Replacing the long-range repulsion in a C₈H₆ cation with one triangle and one hexagon by a short-range lower bound

The neutral parent is C₈H₆, with the SMILES C=C1C=CC=C2C=C21. Its eight carbons, numbered in that order, have one π orbital each, and the nine bonds are 1–2–…–8, 2–8 and 6–8. The Hamiltonian is H = −t Σ hᵢⱼ + U Σ nᵢ↑nᵢ↓ + Σ Vᵢⱼ(nᵢ − 1)(nⱼ − 1), where hᵢⱼ = Σσ (c†ᵢσ cⱼσ + h.c.) hops along a bond. Here t = 2.4 eV and U = 8 eV. The geometry is idealized as flat, with bonds of 1.4 Å, regular rings and radial bonds from the rings. The last sum has each pair of atoms once. At r Å apart, Vᵢⱼ is the screened form U/(2√(1 + 0.6117r²)) rounded to 0.01 eV, which at the shortest distances gives 2.70 eV at 1.40 Å, 1.87 eV at 2.42 Å and 1.66 eV at 2.80 Å.

E₀ is the lowest energy of this finite Pariser–Parr–Pople model with seven π electrons. How much of the repulsion can a short-range model keep, while staying below it as an operator?

Bounds are rounded outwards (lower ones down, upper ones up), and the uniform repulsion W is rounded down. Errors come from the printed numbers.

Up to one-body terms the repulsion is ½Σᵢⱼ Vᵢⱼnᵢnⱼ, with Vᵢᵢ = U. Its rows are:
atom 1: 8.00, 2.70, 1.87, 1.31, 1.16, 1.31, 1.31, 1.87
atom 2: 2.70, 8.00, 2.70, 1.87, 1.66, 1.87, 1.66, 2.70
atom 3: 1.87, 2.70, 8.00, 2.70, 1.87, 1.66, 1.31, 1.87
atom 4: 1.31, 1.87, 2.70, 8.00, 2.70, 1.87, 1.31, 1.66
atom 5: 1.16, 1.66, 1.87, 2.70, 8.00, 2.70, 1.66, 1.87
atom 6: 1.31, 1.87, 1.66, 1.87, 2.70, 8.00, 2.70, 2.70
atom 7: 1.31, 1.66, 1.31, 1.31, 1.66, 2.70, 8.00, 2.70
atom 8: 1.87, 2.70, 1.87, 1.66, 1.87, 2.70, 2.70, 8.00

Put xᵢ = nᵢ − ρᵢ, with ρ = (0.92, 0.97, 0.92, 0.91, 0.96, 0.81, 0.71, 0.8) rounded from the density of H's numerical ground state, so that Σxᵢ = 0; all eigenvalues below are on such neutral vectors. If V − W is positive semidefinite on them, dropping ½x·(V − W)x can only lower the energy. This is Onsager's argument, and it leaves the repulsion W and a one-body potential. The simpler model's ground state, tried in the full H, also gives an upper bound. A uniform on-site W can be as large as V's least eigenvalue, 4.654 eV, whose charge pattern is (0.15, −0.56, 0.40, −0.35, 0.30, −0.30, −0.08, 0.44). With W = 4.65 eV, the dropped term's mean in H's numerical ground state is spread over V's eigenvectors as follows.

eigenvalue v | ⟨x²⟩ along it | ½(v − 4.65)⟨x²⟩
4.654 | 0.5976 | 0.001
4.816 | 0.5611 | 0.047
5.090 | 0.4774 | 0.105
5.474 | 0.4650 | 0.192
5.909 | 0.2995 | 0.189
7.941 | 0.1718 | 0.283
8.299 | 0.1534 | 0.280

A small semidefinite program then chooses, for each of three ranges, a W that is positive semidefinite on neutral vectors and makes that mean nearly least, and V − W ⪰ 0 is checked exactly after rounding. The table has each entry where some W isn't 0.

atom or pair | V | W on-site | W up to one bond | W up to two bonds
1 | 8.00 | 5.97 | 5.66 | 6.59
2 | 8.00 | 4.11 | 5.08 | 5.87
3 | 8.00 | 5.05 | 5.89 | 6.31
4 | 8.00 | 4.56 | 6.19 | 6.43
5 | 8.00 | 4.73 | 5.20 | 6.75
6 | 8.00 | 4.65 | 5.89 | 6.34
7 | 8.00 | 5.16 | 6.70 | 6.75
8 | 8.00 | 4.86 | 6.09 | 6.18
1–2 | 2.70 | 0 | 0.18 | 1.00
2–3 | 2.70 | 0 | 0.44 | 0.86
2–8 | 2.70 | 0 | 0.51 | 0.73
3–4 | 2.70 | 0 | 0.94 | 1.09
4–5 | 2.70 | 0 | 0.60 | 1.30
5–6 | 2.70 | 0 | 0.44 | 1.26
6–7 | 2.70 | 0 | 1.14 | 1.38
6–8 | 2.70 | 0 | 0.94 | 1.02
7–8 | 2.70 | 0 | 1.19 | 1.20
1–3 | 1.87 | 0 | 0 | 0.58
1–8 | 1.87 | 0 | 0 | 0.33
2–4 | 1.87 | 0 | 0 | 0.05
2–6 | 1.87 | 0 | 0 | 0.03
3–5 | 1.87 | 0 | 0 | 0.42
3–8 | 1.87 | 0 | 0 | 0.19
4–6 | 1.87 | 0 | 0 | 0.27
5–7 | 1.66 | 0 | 0 | 0.50
5–8 | 1.87 | 0 | 0 | 0.37

Each interacting model's energy is certified by Cholesky factorization in every spin sector, in about 2.6 s. The best determinant found gives −17.550 eV, which is 1.164 eV above the last row's upper bound. Errors are measured from that bound, as shares of this correlation energy.

W | largest eigenvalue of V − W | dropped term's mean in H's state | Σ⟨nᵢ↑nᵢ↓⟩ in the simpler model | E₀ ≥ | E₀ ≤ | lower bound's error
none (Hartree) | 8.30 | 7.433 | 1.50 | −27.692 | −16.906 | 771%
uniform on-site | 3.65 | 1.097 | 1.02 | −19.874 | −18.641 | 100%
on-site | 3.37 | 0.868 | 1.00 | −19.632 | −18.660 | 79%
up to one bond | 2.19 | 0.312 | 0.98 | −19.038 | −18.703 | 28%
up to two bonds | 0.45 | 0.073 | 0.96 | −18.789 | −18.714 | 6.4%
all of V | 0.00 | 0.000 | 0.96 | −18.715 | −18.714 | –

Cutting V off in the fluctuations x, while keeping the one-body potential, isn't safe. Taking U alone or U and the bonds' Vᵢⱼ as W leaves least eigenvalues of −3.35 and −4.11 eV in V − W, and gives energies of about −15.559 and −18.521 eV, both above E₀.